Matching powers in a factorization for a sextic potential in three dimensions

(a) A particle in three dimensions has H = −∇² + V with V = r⁶ + r⁵ − 3r⁴/4 − r³/2 − 19r²/4 − 5r/4 (ħ²/2m = 1). E₀ is its lowest energy. Choose the factorization so as to cancel as much of V as possible. Does it give E₀ exactly?
(b) As in (a), with V = r⁶ + 3r⁵ + 5r⁴/4 − 3r³/2 − 19r²/4 − 21r/4.
(c) As in (a), with V = r⁶ + 4r⁵ + 3r⁴ − 2r³ − 19r²/4 − 29r/4.

Bounds are rounded outwards (lower ones down, upper ones up). Gaps and percentages come from the rounded numbers as printed.

(a) The ground state has no node, so work among radial states. Here ∇²ψ = ψ″ + 2ψ′/r, with weight r².

For real W(r), integrating ‖ψ′ + Wψ‖² by parts gives H = A†A + U, with A = d/dr + W and U = V + div W − W², where div W = W′ + 2W/r (it is enough to treat ψ that vanish near r = 0). As A†A ≥ 0, E₀ ≥ inf U, and a number lies under U if the difference can be written with no negative term. Take W = ar³ + br² + kr, and cancel the coefficients in U of
  r⁶: 1 − a² = 0, take a = 1
  r⁵: 1 − 2ab = 1 − 2b = 0, so b = 1/2
  r⁴: −2ak − b² − 3/4 = −2k − 1 = 0, so k = −1/2

With W = r³ + r²/2 − r/2,
  div W = 5r² + 2r − 3/2 and W² = r⁶ + r⁵ − 3r⁴/4 − r³/2 + r²/4
  U = 3r/4 − 3/2
  U + 3/2 = 3r/4 ≥ 0
so E₀ ≥ −3/2 = −1.5, though not with equality, as U isn't constant.

It pays to cancel less. For W = r³ + 7r²/20 − 11r/40,
  div W = 5r² + 7r/5 − 33/40 and W² = r⁶ + 7r⁵/10 − 171r⁴/400 − 77r³/400 + 121r²/1600
  U = 3r⁵/10 − 129r⁴/400 − 123r³/400 + 279r²/1600 + 3r/20 − 33/40
  U + 7/8 = (r − 7/6)²(3r³/10 + 151r²/400 + 33r/200 + 9/245) + 389r²/44100 + 187r/16800 ≥ 0
so E₀ ≥ −7/8 > −0.88.

Upper bound. The mean energy of any trial state is at least E₀. The state ψ = e^(−a²r²/2) has ⟨rⁿ⁺²⟩/⟨rⁿ⟩ = (n + 3)/(2a²) and ⟨r⟩ = 2/(√π·a), and kinetic energy 3a²/2. So ⟨H⟩ = 3a²/2 + 105/(8a⁶) + 12/(√π·a⁵) − 45/(16a⁴) − 2/(√π·a³) − 57/(8a²) − 5/(2√π·a), which has a minimum near a = 1.37, and a = 3/2 gives E₀ ≤ 27/8 + 280/243 + 128/(81√π) − 5/9 − 16/(27√π) − 19/6 − 5/(3√π) < 0.43.

So −0.88 ≤ E₀ ≤ 0.43, a gap of 28% of the zero-point energy (4.73). Numerically (uncertified) E₀ ≈ −0.781. On the same scale the lower bounds −1.50 and −0.88 miss it by 15% and 2.1%, and the upper by 26%.

(b) Take W = ar³ + br² + kr, and cancel the coefficients in U of
  r⁶: 1 − a² = 0, take a = 1
  r⁵: 3 − 2ab = 3 − 2b = 0, so b = 3/2
  r⁴: −2ak − b² + 5/4 = −2k − 1 = 0, so k = −1/2

With W = r³ + 3r²/2 − r/2,
  div W = 5r² + 6r − 3/2 and W² = r⁶ + 3r⁵ + 5r⁴/4 − 3r³/2 + r²/4
  U = 3r/4 − 3/2
  U + 3/2 = 3r/4 ≥ 0
so E₀ ≥ −3/2 = −1.5, though not with equality, as U isn't constant.

It pays to cancel less. For W = r³ + 21r²/20,
  div W = 5r² + 21r/5 and W² = r⁶ + 21r⁵/10 + 441r⁴/400
  U = 9r⁵/10 + 59r⁴/400 − 3r³/2 + r²/4 − 21r/20
  U + 1253/1000 = (r − 1)²(9r³/10 + 779r²/400 + 299r/200 + 197/400) + (4/5)(r − 39/40)² ≥ 0
so E₀ ≥ −1253/1000 > −1.26.

Upper bound. The state ψ = e^(−a²r²/2) has ⟨rⁿ⁺²⟩/⟨rⁿ⟩ = (n + 3)/(2a²) and ⟨r⟩ = 2/(√π·a), and kinetic energy 3a²/2. So ⟨H⟩ = 3a²/2 + 105/(8a⁶) + 36/(√π·a⁵) + 75/(16a⁴) − 6/(√π·a³) − 57/(8a²) − 21/(2√π·a), which has a minimum near a = 1.56, and a = 3/2 gives E₀ ≤ 27/8 + 280/243 + 128/(27√π) + 25/27 − 16/(9√π) − 19/6 − 7/√π < 0.009.

So −1.26 ≤ E₀ ≤ 0.009, a gap of 22% of the zero-point energy (5.66). Numerically (uncertified) E₀ ≈ −0.889. On the same scale the lower bounds −1.50 and −1.26 miss it by 11% and 6.6%, and the upper by 16%.

(c) Take W = ar³ + br² + kr, and cancel the coefficients in U of
  r⁶: 1 − a² = 0, take a = 1
  r⁵: 4 − 2ab = 4 − 2b = 0, so b = 2
  r⁴: −2ak − b² + 3 = −2k − 1 = 0, so k = −1/2

With W = r³ + 2r² − r/2,
  div W = 5r² + 8r − 3/2 and W² = r⁶ + 4r⁵ + 3r⁴ − 2r³ + r²/4
  U = 3r/4 − 3/2
  U + 3/2 = 3r/4 ≥ 0
so E₀ ≥ −3/2 = −1.5, though not with equality, as U isn't constant.

It pays to cancel less. For W = r³ + 46r²/25 − 8r/25,
  div W = 5r² + 184r/25 − 24/25 and W² = r⁶ + 92r⁵/25 + 1716r⁴/625 − 736r³/625 + 64r²/625
  U = 8r⁵/25 + 159r⁴/625 − 514r³/625 + 369r²/2500 + 11r/100 − 24/25
  U + 1 = (r − 5/6)²(8r³/25 + 1477r²/1875 + 503r/1875 + 1609/33750) + 32r/10125 + 67/9720 ≥ 0
so E₀ ≥ −1.

Upper bound. The state ψ = e^(−a²r²/2) has ⟨rⁿ⁺²⟩/⟨rⁿ⟩ = (n + 3)/(2a²) and ⟨r⟩ = 2/(√π·a), and kinetic energy 3a²/2. So ⟨H⟩ = 3a²/2 + 105/(8a⁶) + 48/(√π·a⁵) + 45/(4a⁴) − 8/(√π·a³) − 57/(8a²) − 29/(2√π·a), which has a minimum near a = 1.64, and a = 5/3 gives E₀ ≤ 25/6 + 15309/25000 + 11664/(3125√π) + 729/500 − 216/(125√π) − 513/200 − 87/(10√π) < −0.10.

So −1.00 ≤ E₀ ≤ −0.10, a gap of 15% of the zero-point energy (6.18). Numerically (uncertified) E₀ ≈ −0.927. On the same scale the lower bounds −1.50 and −1.00 miss it by 9.3% and 1.2%, and the upper by 13%.